Density-matrix conditions for a C₁₂H₁₂ hydrocarbon with one square in the Pariser–Parr–Pople model

The molecule is C₁₂H₁₂, with the SMILES C=CC1=C(C=C)C(C=C)=C1C=C. Its 12 carbons, numbered in that order, have one π orbital each, and the 12 bonds are 1–2–3–4–5–6, 7–8–9, 10–11–12, 3–10, 4–7 and 7–10. The Hamiltonian is H = −Σ tᵢⱼhᵢⱼ + U Σ nᵢ↑nᵢ↓ + Σ Vᵢⱼ(nᵢ − 1)(nⱼ − 1), where hᵢⱼ = Σσ (c†ᵢσ cⱼσ + h.c.) hops along a bond. The hopping tᵢⱼ is 2.6 eV on 1–2, 5–6, 8–9 and 11–12, 2.2 eV on 2–3, 4–5, 7–8 and 10–11, and 2.4 eV on the other bonds, with U = 11.13 eV. The geometry is idealized as flat, with bonds of 1.4 Å, regular rings, radial bonds from the rings and 120° angles in the chains; 1–2–3–4, 7–4–5–6, 10–7–8–9 and 3–10–11–12 are trans. The last sum has each pair of atoms once. At r Å apart, Vᵢⱼ is the Mataga–Nishimoto form U/(1 + Ur/14.4) rounded to 0.01 eV, which at the shortest distances gives 5.35 eV at 1.40 Å, 4.40 eV at 1.98 Å and 3.87 eV at 2.425 Å.

We bound E₀, the lowest energy of this finite lattice model with 12 π electrons and any spin, by minimizing ⟨H⟩ under conditions that every two-electron density matrix obeys. The dual solutions are verified in interval arithmetic.

Bounds are rounded outwards (lower ones down, upper ones up). Gaps, gains and their percentages come from the printed numbers.

The Hückel levels are ±5.835, ±3.406 (twice), ±2.932, ±1.897 and 0 (twice) eV, so 12 free electrons leave an open shell, with two in the two orbitals at 0 eV. The best determinant found, which breaks spin symmetry with |n↑ − n↓| up to 0.62, gives E₀ ≤ −19.013 eV and a Lanczos vector of spin 0 over 853,776 determinants gives E₀ ≤ −21.491 eV, a correlation energy of 2.478 eV.

Averaged over spin rotations and the four permutations of the atoms that preserve H, the one- and two-electron density matrices have 1371 distinct entries, which fix ⟨H⟩ and are tied by ⟨Σnᵢ⟩ = 12 and ⟨c†c(Σnᵢ − 12)⟩ = 0. Condition D asks for ⟨A†A⟩ ≥ 0 for every combination A of products cc, which gives blocks of 78 singlet and 66 triplet pairs. Alone, it lets all 66 electron pairs take the ground state of two electrons with the one-body terms divided by 11, after the products of charges are expanded. That energy is at least −4.9439 eV for a singlet and −4.9394 eV for a triplet, so E₀ ≥ 225.98 + 66×(−4.9439) = −100.3174 eV. This puts 4.91 electrons in one orbital.

Q does the same for c†c†, and G for c†c less a constant, with 144 charge and 144 spin operators. T1 and T2 ask for ⟨A†A + AA†⟩ ≥ 0 with A made of ccc or of c†cc, in which three-electron terms cancel. Here their terms lie on at most two atoms or on one of the 16 connected triples. Symmetry splits the blocks further.

conditions | largest block | seconds | E₀ ≥ | gap/correlation energy
DQ | 42 | 4.7 | −59.881 | 1549%
DG | 72 | 17 | −22.167 | 27%
DQG | 72 | 19 | −22.038 | 22%
DQG + T1 | 82 | 24 | −21.899 | 16%
DQG + T2 terms within a bond | 72 | 20 | −22.038 | 22%
DQG + T2 terms on any two atoms | 204 | 31 | −21.848 | 14%
DQG + T1 + T2 | 252 | 54 | −21.734 | 9.8%

The optima found violate the missing conditions by these lowest eigenvalues, for A with a unit vector of coefficients over distinct products of spin orbitals.

optimum | Q (singlet, triplet) | G (charge, spin) | T1 (spin ½, 3/2) | T2 (spin ½, 3/2)
D | −2.9, −2.8 | −18, −25 | −2.4, −0.88 | −11, −11
DQ | imposed | −5.0, −3.9 | −0.50, −0.50 | −5.0, −2.8
DG | −0.062, −0.0086 | imposed | −0.038, −0.0097 | −0.049, −0.021
DQG | imposed | imposed | −0.0061, −0.0087 | −0.015, −0.021
DQG + T1 | imposed | imposed | imposed | −0.0094, −0.012

A most violated T2 operator at the DQG optimum has 0%, 95% and 5% of its weight on one, two and three atoms. Of the 0.304 eV that T1 and T2 gain together, T1 alone brings 46% and T2 within bonds 0%. Taking one block out of DQG lowers its unrounded bound (in eV) by 21.593 for G's charge block, 0.681 for G's spin block, 0.126 for D's singlets and 0.126 for Q's singlets, and by under 0.001 for D's triplets or Q's triplets. Some of the uncertified optimal moments compare with the symmetry-averaged trial state's as follows.

moment | DQ | DQG | all five | trial state
⟨n₁↑n₁↓⟩ | 0.000 | 0.116 | 0.120 | 0.123
⟨n₂↑n₂↓⟩ | 0.000 | 0.144 | 0.149 | 0.150
⟨n₃↑n₃↓⟩ | 0.000 | 0.120 | 0.132 | 0.134
⟨h₁₂⟩ | 0.000 | 1.535 | 1.554 | 1.590
⟨h₂₃⟩ | 0.000 | 0.812 | 0.791 | 0.743
⟨h₃₄⟩ | 0.000 | 0.836 | 0.845 | 0.843
⟨S₁·S₂⟩ | 0.000 | −0.463 | −0.457 | −0.469
⟨S₂·S₃⟩ | 0.000 | −0.175 | −0.152 | −0.129
⟨S₃·S₄⟩ | 0.000 | −0.221 | −0.246 | −0.264
natural occupation 5 | 1.000 | 1.810 | 1.805 | 1.813
natural occupation 6 | 1.000 | 1.000 | 0.999 | 1.000
natural occupation 7 | 1.000 | 1.000 | 0.999 | 1.000
natural occupation 8 | 1.000 | 0.190 | 0.196 | 0.187

As the electron number N varies, the first three rungs give these lower bounds.

N | best determinant | trial spin | E₀ ≤ | DQ | DG | DQG | last gap/correlation energy
10 | −19.886 | 0 | −22.539 | −44.907 | −23.634 | −23.360 | 31%
11 | −21.074 | 1/2 | −23.700 | −53.885 | −25.114 | −24.877 | 45%
12 | −19.013 | 0 | −21.491 | −59.881 | −22.167 | −22.038 | 22%
13 | −9.944 | 1/2 | −12.570 | −42.755 | −14.421 | −13.747 | 45%
14 | 2.374 | 0 | −0.279 | −22.647 | −2.317 | −1.100 | 31%